Closing an energy window from both sides: the valence electrons of BeCl⁻ at 2.39 Å

BeCl⁻, with its nuclei 2.39 Å apart along z. We keep 10 electrons in 8 localized RHF/cc-pVDZ orbitals, and freeze the other 12. Filled in the mean field: 1 = sp(Cl), 2 = σ(Be–Cl), 3 = px(Cl), 4 = py(Cl), 5 = s(Be). Empty: 6 = px(Be), 7 = py(Be), 8 = σ*(Be–Cl).

H = Σ h_pq E_pq + ½ Σ (pq|rs)(E_pq E_rs − δ_qr E_ps), where E_pq = a_p†a_q + b_p†b_q, and a and b annihilate up and down electrons. Our bounds are for this finite model, defined by these rounded integrals, with h_pq = h_qp, (pq|rs) = (qp|rs) = (rs|pq) and all others zero. Repulsion integrals under 6 were replaced by their mean field. All energies are in millihartree.
h11 = −4155, h22 = −3994, h33 = −3689, h44 = −3689, h55 = −1854, h66 = −1955, h77 = −1955, h88 = −2381, h12 = −351, h15 = −6, h18 = 30, h25 = −114, h28 = 484, h36 = 231, h47 = 231, h58 = −306
(11|11) = 630, (11|22) = 415, (11|33) = 490, (11|44) = 490, (11|55) = 154, (11|66) = 183, (11|77) = 183, (11|88) = 254, (22|22) = 597, (22|33) = 458, (22|44) = 458, (22|55) = 216, (22|66) = 253, (22|77) = 253, (22|88) = 356, (33|33) = 501, (33|44) = 446, (33|55) = 174, (33|66) = 207, (33|77) = 202, (33|88) = 276, (44|44) = 501, (44|55) = 174, (44|66) = 202, (44|77) = 207, (44|88) = 276, (55|55) = 336, (55|66) = 326, (55|77) = 326, (55|88) = 303, (66|66) = 364, (66|77) = 326, (66|88) = 322, (77|77) = 364, (77|88) = 322, (88|88) = 366
(12|12) = 23, (13|13) = 84, (14|14) = 84, (18|18) = 16, (23|23) = 51, (24|24) = 51, (28|28) = 58, (34|34) = 27, (36|36) = 10, (38|38) = 8, (47|47) = 10, (48|48) = 8, (56|56) = 67, (57|57) = 67, (58|58) = 45, (67|67) = 19, (68|68) = 23, (78|78) = 23
(11|12) = −10, (11|15) = 9, (11|18) = 38, (11|28) = −89, (11|36) = −51, (11|47) = −51, (11|58) = 35, (22|12) = 46, (22|15) = −6, (22|18) = −27, (22|25) = 15, (22|28) = −85, (22|36) = −26, (22|47) = −26, (22|58) = 54, (33|12) = 31, (33|25) = 6, (33|28) = −81, (33|36) = −44, (33|47) = −37, (33|58) = 39, (44|12) = 31, (44|25) = 6, (44|28) = −81, (44|36) = −37, (44|47) = −44, (44|58) = 39, (55|18) = −20, (55|28) = 37, (55|36) = 16, (55|47) = 16, (55|58) = −24, (66|15) = −8, (66|18) = −23, (66|25) = 8, (66|28) = 37, (66|36) = 18, (66|47) = 14, (66|58) = 10, (77|15) = −8, (77|18) = −23, (77|25) = 8, (77|28) = 37, (77|36) = 14, (77|47) = 18, (77|58) = 10, (88|12) = 11, (88|15) = −8, (88|18) = −26, (88|25) = 13, (88|28) = 18, (88|36) = 6, (88|47) = 6, (88|58) = 24
(12|18) = −15, (12|28) = −14, (13|16) = −17, (13|23) = 37, (13|38) = −6, (14|17) = −17, (14|24) = 37, (14|48) = −6, (16|23) = −8, (17|24) = −8, (23|38) = −12, (23|56) = 10, (23|68) = 12, (24|48) = −12, (24|57) = 10, (24|78) = 12, (25|28) = 6, (25|58) = 13, (26|68) = 7, (27|78) = 7, (28|36) = 18, (28|47) = 18, (35|56) = 7, (36|47) = 8, (45|57) = 7, (56|68) = 16, (57|78) = 16

We want a narrow window on the energy E of the lowest singlet. Is the lower bound or the trial state more at fault? The variational 2-RDM (two-electron reduced density matrix) lower bound, or bootstrap, is a semidefinite program. Its unknowns are the one- and two-body moments (expectation values), and it minimizes ⟨H⟩ under conditions that the true state meets. The moments that it finds, the minimizer, need not be those of any state. They can be taken real, and averaged over spin rotations and the changes of orbitals' signs that leave H unchanged. We start with the sum rules ⟨N⟩ = 10, ⟨E_pq N⟩ = 10⟨E_pq⟩ and ⟨S²⟩ = 0, and with ⟨O†O⟩ ≥ 0 for every O that removes two electrons (the P condition), adds two (Q) or moves one (G). At each step we try further conditions, going on to larger ones, up to a limit, if none gains much. We shortlist them by their results, and from that list keep the cheapest that gains at least nine tenths as much as the best. We then try some larger trial states, and take the smallest that would gain more than that condition did. As if full CI were out of reach, we allow at most 999 coefficients.

For orbital 1, say, α1 = a1†a1, β1 = b1†b1, α1′ = 1 − α1, n1 = E11, m1 = 2 − n1, and z1 projects on zero occupation. A configuration lists the number of electrons in each orbital. The upper bound comes from a cheap configuration-interaction (CI) trial state, here CI in the configurations 22222000, 22220200, 22220020, 22220002, 20222002, 21122101, 21212011 and 22112110, at −18968.544. Its main configurations, with their weights rounded down, are 22222000 93.2%, 22220200 3.0%, 22220020 3.0%, 22220002 0.34%, 20222002 0.15%, 21122101 0.07%. We start from the minimizer's likeliest configuration, and add others, now and later, in order of their gains in perturbation theory. Numbers are computed in floating point unless they are called proved. Proved bounds are rounded outwards. Unproved energies and gains can be off by 1 in their last digit, as we round them so that they add up. Working uses the printed numbers, an expectation value given without working uses the unrounded moments, and a 0 may be a small number rounded.

Step 1. P, Q and G give −18973.473, which leaves a gap of 4.929. We show a few of the moments, rounded, in units of 10⁻⁴. We mostly pick ones that differ a lot from the trial state's, or that a test below depends on.
moment | meaning | trial state | minimizer
m2 | holes in σ(Be–Cl) | 47 | 152
n8 | electrons in σ*(Be–Cl) | 116 | 241
z5 | s(Be) empty | 639 | 689
m2m5 | holes in σ(Be–Cl) times holes in s(Be) | 0 | 186
E21 | an electron from sp(Cl) to σ(Be–Cl) | 0 | 43
E82² | a pair from σ(Be–Cl) to σ*(Be–Cl) | −770 | −1176
E85m5 | an electron from s(Be) to σ*(Be–Cl), times holes in s(Be) | 0 | −87
Against the trial state, the minimizer changes the terms of H that move no electrons by +12.70. Among the others, it saves most on moving a pair from σ(Be–Cl) to σ*(Be–Cl) (−2.35), then an electron from sp(Cl) to σ(Be–Cl) (−2.30), then an electron from σ(Be–Cl) to σ*(Be–Cl) (−1.72).
With K = n6 + n7 + n8 electrons excited, ⟨K(K − 1)⟩/⟨K⟩ would be 1 for double excitations alone. It is 1.00 in the trial state and 1.29 in the minimizer, whose excitations come in larger bunches.

Erdahl's T1 condition is ⟨O†O + OO†⟩ ≥ 0 for any sum O of products of three annihilators. The three-body terms cancel. T2 is like T1, but for products of a creator followed by two annihilators. The negative eigenvalues of the whole T1 matrix, over spin orbitals, add up to −474 in those units, with most weight on products of the orbitals 556 (18%), 557 (18%), 558 (14%) and 288 (7%). Those of T2 add up to −3858, led by 5†28 (5%), 6†28 (4%), 7†28 (4%) and 6†58 (3%).

To find the numbered tests, we scan thousands of simple inequalities at the minimizer, and pick a few that it breaks, favouring short ones with a large estimated gain.

(1) This tests the amplitude for moving an electron from s(Be) to σ*(Be–Cl) with the T2 operators u = b5†a2a5, v = b5†a2a8 and w = b8†a2a8, writing (u,v) for ⟨u†v + vu†⟩.
(u,u) = ⟨α2α5β5′ + α2′α5′β5⟩ = ⟨β5′ + α2′α5′ − α2′β5′ − α5′β5′⟩ = 727 + 38 − 55 − 689 = 21
(v,v) = ⟨α2β5′α8 + α2′β5α8′⟩ = ⟨α2′ − α2′β5′ − α2′α8 + β5′α8⟩ = 76 − 55 − 70 + 81 = 32
(w,w) = ⟨α2α8β8′ + α2′α8′β8⟩ = ⟨α8 − α2′α8 + α2′β8 − α8β8⟩ = 121 − 70 + 55 − 99 = 7
(u,v) = ⟨−a8†a5α2′ + a8†a5β5′⟩ = −5 + (−44) = −49
(u,w) = ⟨−a5†b8†b5a8⟩ = −8
(v,w) = ⟨b8†b5α2′ − b8†b5α8⟩ = 12 − (−23) = 35
For O = u + v − w, (O,O) = 21 + 32 + 7 + 2(−49) − 2(−8) − 2(35) = −92, which is impossible. The trial state gives 35. Mixing in 92/127 ≈ 72% of the trial state would repair it, so alone it can close at most that much of the gap.

T2′ extends T2 by letting each of its two squares add its own single annihilators, on any of the same orbitals, to O. Braces limit O to some orbitals. Doublet or quartet limits O to that spin.
A condition's cost is its number of Lagrange multipliers: one for an equation or inequality, and r(r + 1)/2 for each spin block with r rows, which makes 6304 for P, Q and G. Its least eigenvalue is that of its matrix at the current minimizer, in the moments' units, with a row for each distinct product of operators. Its gain is the rise in the bound when we add it and solve again.
To search for good orbitals for a type of condition, we estimate the gains of many choices, solve with up to three of the most promising, and list the best. Other candidates may just take the orbitals of a numbered test. In all we solve with 8 conditions, and list 5.
condition | cost | least eigenvalue | gain
(1) alone | 1 | – | 0.363
(1) with any coefficients | 6 | −32 | 0.446
quartet T1 on {1,2,4,5,7,8} | 210 | −3.4 | 0.003
T2′ on {2,5,8} | 606 | −39 | 0.892
T1 on {2,5,6,7,8} | 875 | −40 | 0.756
We keep T2′ on {2,5,8}, and the gap falls to 4.037.

We can also lower the upper bound. The trial state has 11 coefficients, one for each spin-adapted configuration, and we try some with more.
trial state | coefficients | fall in energy
the same CI with 22221001, 21221200 and 21221020 added | 14 | 1.276
CI with a fixed number of electrons in each group of orbitals (2 in {1}, 2 in {2,8}, 2 in {3,6}, 2 in {4}, 2 in {5,7}) | 37 | −13.854
multireference CISD (up to two electrons moved from 22222000 or 22220200) | 228 | 2.469
CI with at most two singly occupied orbitals | 476 | 0.358
We move to the same CI with 22221001, 21221200 and 21221020 added, at −18969.820, and the gap falls to 2.761.

Step 2.
moment | meaning | trial state | minimizer
m2 | holes in σ(Be–Cl) | 56 | 117
n8 | electrons in σ*(Be–Cl) | 146 | 220
m2n8 | holes in σ(Be–Cl) times electrons in σ*(Be–Cl) | 77 | 172
m3m5 | holes in px(Cl) times holes in s(Be) | 0 | 81
E21 | an electron from sp(Cl) to σ(Be–Cl) | 0 | 35
⟨K(K − 1)⟩/⟨K⟩ is 1.21, against 0.99 in the trial state.

The negative eigenvalues of T1 add up to −369, led by 556 (19%), 557 (19%), 558 (7%) and 366 (6%). Those of T2 add up to −2953, led by 5†36 (5%), 5†47 (5%), 6†28 (3%) and 7†28 (3%).

(2) This tests the amplitude for moving a pair from s(Be) to px(Be) with the T2 operators u = b5†a3a6 and v = b6†a3a5.
(u,u) = ⟨α3β5′α6 + α3′β5α6′⟩ = ⟨α3′ − α3′β5′ − α3′α6 + β5′α6⟩ = 26 − 24 − 26 + 336 = 312
(v,v) = ⟨α3α5β6′ + α3′α5′β6⟩ = ⟨1 − α3′ − α5′ − β6 + α3′α5′ + α3′β6 + α5′β6⟩ = 10000 − 26 − 694 − 351 + 16 + 13 + 336 = 9294
(u,v) = ⟨−a6†b6†b5a5⟩ = 1756
For O = 11u − 2v, (O,O) = 121(312) + 4(9294) − 44(1756) = −2336, which is impossible. The trial state gives 466.

(3) X = α1′ + α2′ + α5′ − α8 takes integer values, so X(X − 1) ≥ 0.
⟨½X(X − 1)⟩ = ⟨α8 + α1′α2′ + α1′α5′ − α1′α8 + α2′α5′ − α2′α8 − α5′α8⟩ = 110 + 0 + 3 − 7 + 11 − 52 − 68 = −3, which is impossible. The trial state gives 0.

Three sets in braces give the orbitals for each of O's three factors. We can ask that a few orbitals have a positive reduced density matrix, with only the electron numbers and spins that the other orbitals can complete. Its higher moments are new unknowns, shared with any other condition on those orbitals. Three-positivity is ⟨O†O⟩ ≥ 0 for every O with terms of degree one and three, with the three-body moments as new unknowns. A density matrix has a row for each allowed state. Higher moments are chosen to make the least eigenvalue as large as possible, even where kept conditions share them.
We solve with 18 conditions, and list 9. From a long list like this one we also drop some at random, but never the best of all.
condition | cost | least eigenvalue | gain
(3) alone | 1 | – | 0.026
T2 on {3,5,6} | 423 | −19 | 0.058
T2′ on {3,5,6} | 606 | −19 | 0.058
T1 on {2,5,6,7,8} | 875 | −30 | 0.228
density matrix of {1,2,5,8} | 902 | −0.17 | 0.233
three-positivity on {3,5,6} | 1094 | −11 | 0.061
T1 on {3,4,5,6,7,8} | 2695 | −35 | 0.338
T2′ on {5,6,7,8} | 2928 | −33 | 0.566
quartet T2 on {2,5,6,7,8}†{2,4,5,6,7,8}{3,4,5,6,7,8} | 5565 | −22 | 0.634
We keep quartet T2 on {2,5,6,7,8}†{2,4,5,6,7,8}{3,4,5,6,7,8}, and the gap falls to 2.127.

trial state | coefficients | fall in energy
the same CI with 11222002, 20220202 and 20220022 added | 17 | 0.392
CI with no singly occupied orbital (DOCI) | 56 | −2.832
CISD (up to two electrons moved from 22222000) | 136 | 0.968
multireference CISD (up to two electrons moved from 22222000 or 22220200) | 228 | 1.193
We move to CISD (up to two electrons moved from 22222000), at −18970.788, and the gap falls to 1.159.

Step 3.
moment | meaning | trial state | minimizer
m2 | holes in σ(Be–Cl) | 76 | 105
n8 | electrons in σ*(Be–Cl) | 176 | 206
m2m5 | holes in σ(Be–Cl) times holes in s(Be) | 10 | 47
E82 | an electron from σ(Be–Cl) to σ*(Be–Cl) | 231 | 262
E82² | a pair from σ(Be–Cl) to σ*(Be–Cl) | −876 | −1027
Against the trial state, the minimizer changes the terms of H that move no electrons by +3.98. Among the others, it saves most on moving a pair from σ(Be–Cl) to σ*(Be–Cl) (−0.87), then an electron from σ(Be–Cl) to σ*(Be–Cl) (−0.73), then an electron from sp(Cl) to σ(Be–Cl) (−0.69).

The negative eigenvalues of T1 add up to −26, led by 288 (21%), 366 (9%), 477 (9%) and 388 (6%). Those of T2 add up to −283, led by 5†28 (6%), 6†28 (5%), 7†28 (5%) and 5†55 (3%).

We solve with 14 conditions, and list 9.
condition | cost | least eigenvalue | gain
density matrix of {1,2,5,8} | 902 | −0.10 | 0.109
quartet T1 | 1596 | 0.29 | 0.000
T2′ on {5,6,7,8} | 2928 | −2.3 | 0.018
T2′ on {1,2,5,8} | 2928 | −3.5 | 0.083
quartet T2 on {1,2,3,5,6,8} | 4095 | −3.6 | 0.097
three-positivity on {1,2,5,8} | 5732 | −3.6 | 0.108
T2 on {2,5,7,8}†{4,5,7,8}{1,2,4,5,7,8} | 9852 | −3.3 | 0.081
all of T1 | 15792 | −4.8 | 0.070
quartet T2 | 25200 | −3.7 | 0.138
The last addition has cut the gain of T2′ on {5,6,7,8} from 0.566 to 0.018. We keep quartet T2, and the gap falls to 1.021.

trial state | coefficients | fall in energy
the same CI with 20220202, 20220022, 20122102 and 20212012 added | 140 | 0.361
multireference CISD (up to two electrons moved from 22222000 or 22220200) | 228 | 0.225
multireference CISD (up to two electrons moved from 22222000, 22220200 or 22220020) | 294 | 0.438
CISDT (up to three electrons moved from 22222000) | 466 | 0.381
We move to the same CI with 20220202, 20220022, 20122102 and 20212012 added, at −18971.149, and the gap falls to 0.660.

Step 4.
moment | meaning | trial state | minimizer
m2 | holes in σ(Be–Cl) | 85 | 99
m3 | holes in px(Cl) | 16 | 25
n8 | electrons in σ*(Be–Cl) | 184 | 203
E21 | an electron from sp(Cl) to σ(Be–Cl) | 17 | 23
E82 | an electron from σ(Be–Cl) to σ*(Be–Cl) | 224 | 251

The negative eigenvalues of T1 add up to −12, led by 288 (22%), 388 (12%), 488 (12%) and 366 (9%). Those of T2 add up to −53, led by 5†55 (7%), 5†58 (6%), 5†36 (3%) and 5†47 (3%).

We solve with 5 conditions, and list 4.
condition | cost | least eigenvalue | gain
density matrix of {1,2,5,8} | 902 | −0.01 | 0.016
three-positivity on {2,5,7,8} | 5732 | −0.44 | 0.008
T2′ on {1,2,3,4,5,8} | 30201 | −1.1 | 0.025
T2′ on {1,2,3,4,5,6,7,8}†{1,2,5,6,7,8}{1,2,5,6,7,8} | 53620 | −8.7 | 0.144
We keep T2′ on {1,2,3,4,5,6,7,8}†{1,2,5,6,7,8}{1,2,5,6,7,8}, and the gap falls to 0.516.

trial state | coefficients | fall in energy
the same CI with 21112111, 21210211 and 21120121 added | 149 | 0.156
the same CI with 21112111, 21210211, 21120121, 21022201, 21202021, 21121102, 21211012, 11122102 and 11212012 added | 159 | 0.261
CISDT (up to three electrons moved from 22222000) | 466 | 0.020
CISDTQ (up to four electrons moved from 22222000) | 901 | 0.445
We move to the same CI with 21112111, 21210211 and 21120121 added, at −18971.305, and the gap falls to 0.360.

Step 5.
moment | meaning | trial state | minimizer
m2 | holes in σ(Be–Cl) | 87 | 96
m3 | holes in px(Cl) | 17 | 23
n8 | electrons in σ*(Be–Cl) | 186 | 199
E21 | an electron from sp(Cl) to σ(Be–Cl) | 17 | 22
E82 | an electron from σ(Be–Cl) to σ*(Be–Cl) | 221 | 245
Against the trial state, the minimizer changes the terms of H that move no electrons by +1.51. Among the others, it saves most on moving an electron from σ(Be–Cl) to σ*(Be–Cl) (−0.30), then an electron from sp(Cl) to σ(Be–Cl) (−0.28), then an electron from px(Cl) to px(Be) (−0.15).

The negative eigenvalues of T1 add up to −6, led by 288 (22%), 366 (10%), 477 (10%) and 388 (9%). Those of T2 add up to −14, led by 5†55 (13%), 5†36 (9%), 5†47 (9%) and 8†88 (4%).

condition | cost | least eigenvalue | gain
quartet T1 | 1596 | 0.04 | 0.000
all of T1 | 15792 | −1.3 | 0.010
T2′ on {1,2,3,4,5,8} | 30201 | −0.08 | 0.001
T2′ on {1,2,4,5,7,8} | 30201 | −0.44 | 0.002
We keep all of T1, and the gap falls to 0.350.

trial state | coefficients | fall in energy
the same CI with 21121102, 21211012, 21022201 and 21202021 added | 155 | 0.071
the same CI with 21121102, 21211012, 21022201, 21202021, 11122102, 11212012, 21220201 and 21220021 added | 161 | 0.131
CISDTQ (up to four electrons moved from 22222000) | 901 | 0.289
We move to the same CI with 21121102, 21211012, 21022201 and 21202021 added, at −18971.376, and the gap falls to 0.279.

We stop here, as the gap is under 0.3.

These five additions cost 100783. Leaving out each addition in turn would lose 0.000, 0.000, 0.007, 0.129 and 0.010. So quartet T2 on {2,5,6,7,8}†{2,4,5,6,7,8}{3,4,5,6,7,8}, for one, could now be dropped. For comparison, with the last trial state, P, Q and G would leave 0.791 with all of T1 at a cost of 15792, or 0.244 with all of T2′ at a cost of 164856.

For the conditions that we kept, the Lagrange multipliers write H as a constant plus terms with nonnegative expectation values (a sum-of-squares certificate, too long to print). Rounding them and the trial state, checking in exact arithmetic and rounding the result outwards proves −18971.655 ≤ E ≤ −18971.376.
Evaluating the certificate in the trial state shows where the remaining gap is, rounded so as to add up: 0.066 in Q, 0.045 in G, 0.028 in quartet T2, 0.129 in T2′ on {1,2,3,4,5,6,7,8}†{1,2,5,6,7,8}{1,2,5,6,7,8} and 0.011 in all of T1. The other conditions have under 0.001 each. Full CI, which is affordable here, gives −18971.607, so 0.231 of the gap is the trial state's own error.